Is Seidl's plan optimal for three electrons with a softened Coulomb repulsion?

On a continuous line, the unit cells from x = 0 to 9 have constant densities ρ = A 0.85, B 0.35, C 0.15, D 0.1, E 0.1, F 0.1, G 0.15, H 0.35, J 0.85. Pairs at distance d repel with w = 1/√(d² + 16). V is the least mean repulsion of any plan, a joint distribution of the 3 positions with density ρ.

Bounds on V are rounded outwards (lower ones down, upper ones up), and percentages come from the printed numbers. Numbers after “at least” are rounded down, and those after “within” up, as is the constant κ.

With ∫xρ = 13.5 and ∫x²ρ = 95.90, the mean d² of a pair is at most (95.90 − 182.25/3) ≈ 35.2, which would need a fixed centre of mass. As w is falling and convex in d², V ≥ 0.419.

The running totals of ρ are 0.85, 1.2, 1.35, 1.45, 1.55, 1.65, 1.8, 2.15, 3. Seidl's plan puts particles where they reach t, t + 1 and t + 2, for t uniform in (0, 1), moving linearly through
t | positions | repulsion, at the unrounded positions
0 | 0, 1.43, 7.57 | 0.489
0.15 | 0.18, 1.86, 8 | 0.481
0.2 | 0.24, 2, 8.06 | 0.480
0.35 | 0.41, 3, 8.24 | 0.475
0.45 | 0.53, 4, 8.35 | 0.472
0.55 | 0.65, 5, 8.47 | 0.472
0.65 | 0.76, 6, 8.59 | 0.475
0.8 | 0.94, 7, 8.76 | 0.480
0.85 | 1, 7.14, 8.82 | 0.481
1 | 1.43, 7.57, 9 | 0.489
Integrating over t gives V ≤ 0.4786522. The plan would be optimal if w were convex in d, but w is concave below d ≈ 2.83. The tangent at d = 5.09 stays under w down to 0, and using it on that stretch makes w convex and gives V ≥ 0.4689530. The two differ because neighbours come within 1.43.

A plan on cell centres becomes a continuous one, with the same distances, when all particles slide together across their cells. This one gives V ≤ 0.4797:
probability | cells | d | repulsion, rounded
0.05 | ABJ | 1, 8, 7 | 0.24254 + 0.11180 + 0.12403 = 0.47837
0.15 | ACJ | 2, 8, 6 | 0.22361 + 0.11180 + 0.13868 = 0.47409
0.1 | ADJ | 3, 8, 5 | 0.20000 + 0.11180 + 0.15617 = 0.46797
0.1 | AEJ | 4, 8, 4 | 0.17678 + 0.11180 + 0.17678 = 0.46536
0.1 | AFJ | 5, 8, 3 | 0.15617 + 0.11180 + 0.20000 = 0.46797
0.15 | AGJ | 6, 8, 2 | 0.13868 + 0.11180 + 0.22361 = 0.47409
0.15 | AHH | 7, 7, 0 | 0.12403 + 0.12403 + 0.25000 = 0.49806
0.05 | AHJ | 7, 8, 1 | 0.12403 + 0.11180 + 0.24254 = 0.47837
0.15 | BBJ | 0, 7, 7 | 0.25000 + 0.12403 + 0.12403 = 0.49806

For a lower bound, take any plan and round each coordinate up or down at random, independently and without bias, to a mesh of spacing h. That adds a variance of h²/6 on average, so if w″ ≤ κ the repulsion rises by at most κh²/6 for each pair, or κh²/2 in all. Here w″ peaks at d² = 24, and κ = 0.00317 suffices. Whatever the plan, each cell's weight goes equally to its ends, giving node occupations m. So for any potential u on the nodes, the rounded plan costs at least the mesh bound, Σmu + min(repulsion − Σu), minimized over all their configurations. For h = 1, with an optimal u rounded:
x = 0, 1, 2, 3, 4, 5, 6, 7, 8, 9: m = 0.425, 0.6, 0.25, 0.125, 0.1, 0.1, 0.125, 0.25, 0.6, 0.425; u = 0, 0.0312, 0.0383, 0.0322, 0.0296, 0.0296, 0.0322, 0.0383, 0.0312, 0
Rounded down, Σmu is 0.07056 and the minimum is 0.40446, with particles at 1, 1 and 8.

Finer meshes, with upper bounds from sliding plans across cells of side h (the best of which stands for V in gap/V), give
h | nodes | mesh bound | κh²/2, rounded up | V ≥ | V ≤ | gap/V | time
1 | 10 | 0.4750 | 0.0016 | 0.4734 | 0.4797 | 1.3% | 0.01 s
1/2 | 19 | 0.47659 | 0.00040 | 0.47619 | 0.47763 | 0.30% | 0.01 s
1/4 | 37 | 0.47689 | 0.00010 | 0.47679 | 0.47717 | 0.080% | 0.03 s
1/8 | 73 | 0.476964 | 0.000025 | 0.476939 | 0.477025 | 0.018% | 0.04 s
1/16 | 145 | 0.4769828 | 0.0000062 | 0.4769766 | 0.4769989 | 0.0047% | 0.2 s
1/32 | 289 | 0.4769873 | 0.0000016 | 0.4769857 | 0.4769919 | 0.0013% | 2 s

In the finest mesh plan, particles can coincide, and the centre of mass has variance 0.58, against 0.91 in Seidl's. A particle's mean distance to its nearest neighbour, by its cell, is (uncertified)
cell | A | B | C | D | E | F | G | H | J
Seidl's plan | 3.50 | 3.55 | 2.18 | 3.03 | 3.69 | 3.03 | 2.18 | 3.55 | 3.50
mesh plan | 4.50 | 0.58 | 2.37 | 3.32 | 3.94 | 3.32 | 2.37 | 0.58 | 4.50

The best of these bounds are 0.4769857 ≤ V ≤ 0.4769919, so Seidl's plan is too high by at least 0.34%. Changing the range in w = 1/√(d² + s), and taking the better of the mesh h = 1/16 and the bounds from Seidl's plan:
s | V ≥ | V ≤ | Seidl's plan | which is
1 | 0.7366 | 0.7367 | 0.7367 | optimal, as the tangent at d = 1.28 leaves w unchanged at all its distances
6.25 | 0.58785466 | 0.58792564 | 0.58794516 | too high by at least 0.0033%
42.25 | 0.358198 | 0.358208 | 0.360714 | too high by at least 0.69%
144 | 0.2262312 | 0.2262341 | 0.2273208 | too high by at least 0.48%